Casimir bounds for Fe₅ as a triangular bipyramid

All 5 sites are Fe³⁺ (s = 5/2). H = Σ J Sᵢ·Sⱼ over 9 bonds (model values, cm⁻¹):
J = 30 on 1–2, 1–3, 1–4, 1–5, 2–3, 2–4, 2–5, 3–4, 3–5
Bound E₀, the lowest of its 7776 energies, by splitting H into solvable pieces.

Bounds are rounded outwards (lower ones down, upper ones up). Gaps come from the printed bounds.

If H is a sum of pieces, E₀ is at least the sum of their lowest eigenvalues. S(A) sums the spins on the sites A, so S(A)² = Σ s(s+1) + 2Σ Sᵢ·Sⱼ. Two such spins of sizes a and b, coupled to c (written a ⊗ b → c), have S(A)·S(B) = [c(c+1) − a(a+1) − b(b+1)]/2. Images are under the 12 symmetries generated by (2 3), (4 5) and (1 2).

Minimizing each bond, E₀ ≥ −9×30×(5/2)×(5/2 + 1) = −2362.5. That would need S₁·S(2,3,4,5) = −4×8.75 = −35, below its minimum −27.5.

A star is a site with some of its neighbours. A linear program shares the couplings among stars:
  15 S₁·S(2,3,4,5) ≥ −15×(5/2)×(10 + 1) = −412.5; likewise S₂·S(1,3,4,5) and S₃·S(1,2,4,5)
  15 S₄·S(1,2,3) ≥ −15×(5/2)×(15/2 + 1) = −318.75; likewise S₅·S(1,2,3)
Pairs in several pieces get their full J: 2×15 = 30 on 1–2, 1–4 (and pairs equivalent by symmetry). So E₀ ≥ −3×412.5 − 2×318.75 = −1875. No weights do better: ⟨Sᵢ·Sⱼ⟩ = −20/3 on 1–2, 1–3, 2–3; −85/12 on 1–4, 1–5, 2–4, 2–5, 3–4, 3–5 obeys all such inequalities at this energy. But it makes S(1,2,3,4)² = 35 + 2×(−3×20/3 − 3×85/12) = −47.5, below its minimum 0.

Adding triangles and tetrahedra:
  7.5 S(1,2,4)² ≥ 7.5×(1/2)×(3/2) = 5.625; likewise S(1,2,5)², S(1,3,4)², S(1,3,5)², S(2,3,4)² and S(2,3,5)²
Pairs in several pieces get their full J: 2×15 = 30 on 1–2, 1–4 (and pairs equivalent by symmetry). Subtract the squares' s(s+1) terms, 135×8.75 = 1181.25. So E₀ ≥ 6×5.625 − 1181.25 = −1147.5. Bicliques such as S(1,2)·S(3,4,5) gain nothing.

S(A)², S(B)² and S(A)·S(B) commute, so mixed pieces are solvable too, bonded or not:
  30 S(4,5)·S(1,2,3) + 15 S(1,2,3)² is least at 5 ⊗ 11/2 → 1/2: 30×(−32.5) + 15×35.75 = −438.75
Subtract the squares' s(s+1) terms, 45×8.75 = 393.75. So E₀ ≥ −438.75 − 393.75 = −832.5.

Any state's mean energy bounds E₀ from above. A collinear state with 2, 3 down frustrates 1–4, 1–5, 2–3 and gives −6×187.5 + 3×187.5 = −562.5. In a coupled state Sᵢ acts as gᵢS(A) (projection theorem), with g = 1 at first. Joining A to B adds the energy K times the product S(A)·S(B), where K = Σ J gᵢgⱼ over the bonds between them:
  Align S(1,2) to 5: g = 1/2, inner bonds 30×6.25 = 187.5.
  Align S(4,5) to 5: g = 1/2.
  S₃ with S(4,5), 5/2 ⊗ 5 → 9/2: product (24.75 − 8.75 − 30)/2 = −7, K = 2×30×(1/2) = 30, energy −210; g scales by (8.75 − 7)/24.75 = 7/99 and 92/99.
  S(1,2) with S(3,4,5), 5 ⊗ 9/2 → 1/2: product (0.75 − 30 − 24.75)/2 = −27, K = 2×30×(7/99)×(1/2) + 4×30×(46/99)×(1/2) = 30, energy −810.
So E₀ ≤ 187.5 − 210 − 810 = −832.5, with S = 1/2.

method | certified E₀ | relative gap to −832.50
9 bonds | ≥ −2362.50 | 184%
+ 41 stars | ≥ −1875.00 | 125%
+ 9 triangles and tetrahedra | ≥ −1147.50 | 38%
+ 13 bicliques | ≥ −1147.50 | 38%
1 piece as above | ≥ −832.50 | 0
SDP, ⟨O†O⟩ ≥ 0 for O linear in the spins (3 moments, <0.1 s) | ≥ −918.76 | 10%
SDP, O quadratic (14 moments, <0.1 s) | ≥ −843.76 | 1.4%
collinear | ≤ −562.50 | 32%
coupled | ≤ −832.50 | 0

The bounds meet: E₀ = −832.5 cm⁻¹ exactly, and the coupled state minimizes every piece of the last split at once.